A Delsarte–Yudin test of orthogonal simplices with 8 and 8 vertices as a ground state of 1/(r² + 1) on S¹³

N = 16 classical particles lie on the unit sphere in ℝ¹⁴, and r is the chord between two. The energy E sums 1/(r² + 1) over all 120 pairs, and E₀ is its minimum. The candidate is the vertices of regular simplices of 8 and 8 points, centred at 0 in mutually orthogonal subspaces.

Bounds are rounded outwards (lower ones down, upper ones up). Unlike other decimals, differences from a bound (also as percentages) use its printed value.

The simplices contain 56 pairs with inner product −1/7, and the other 64 pairs are orthogonal.

With t = x·y = 1 − r²/2, a pair has f(t) = 1/(3 − 2t). The zonal polynomials of S¹³ are P₁ = t, P₂ = (14t² − 1)/13, P₃ = (16t³ − 3t)/13, … Decimals are calculated from unrounded values, and then rounded.
t | partners n | f | P₂ | P₃
−1/7 | 7 | 7/23 | −5/91 | 131/4459
0 | 8 | 1/3 | −1/13 | 0
So E/N = ½ Σ n f = 331/138. The candidate's structure factors S_k = 1 + Σ n P_k are S₁ = 0, S₂ = 0, S₃ = 768/637, so it's a 2-design. Any configuration's S_k are sums of squares, and for h = Σ c_k P_k,
2E/N = 16c₀ − h(1) + Σ n (f − h) + Σ_(k≥1) c_k S_k.
A bound needs h ≤ f and c₁, c₂, … ≥ 0.

Interpolating f at its own −1/7, −1/7, 0, 0 gives Newton coefficients 7/23, 98/529, 196/1587, 392/4761, and h = 1637/4761 + (2263/9522) P₁ + (650/4761) P₂ + (637/9522) P₃. It proves E₀/N ≥ 2.35822, and misses the candidate by (c₃S₃)/2 ≈ 0.0403.

In an ideal 2-design, the 15 partners would have Σt = −1, Σt² = 1/7. Radau quadrature puts them at −1 and the root of 49t + 3, with weights 0.09, 14.91. The divided differences of f at −1, −3/49, −3/49 are
order 0: 1/5, 49/153, 49/153
order 1: 98/765, 4802/23409
order 2: 9604/117045
Newton's products expand as
t + 1 = 1 + P₁
(t + 1)(t + 3/49) = 13/98 + (52/49) P₁ + (13/14) P₂
So h = 39677/117045 + (25186/117045) P₁ + (8918/117045) P₂. The slack f − h = (9604/117045)(t + 1)(t + 3/49)²/(3/2 − t) is nonnegative on [−1, 1). Hence E₀/N ≥ (16c₀ − h(1))/2 = (16 × 39677/117045 − 73781/117045)/2, and
2.39673 ≤ E₀/N ≤ 2.39856.

These bounds differ by 0.00183, which is 0.97% of the 0.188 saved over random positions. Of the slack, 54.9% comes from t = −1/7 and 45.1% from t = 0. The best of 100 numerical descents has the candidate's energy, to 0.01% of the gap, so its optimality is left open here.

Lower degrees give 2.3936 (degree 1, contacts at −0.067).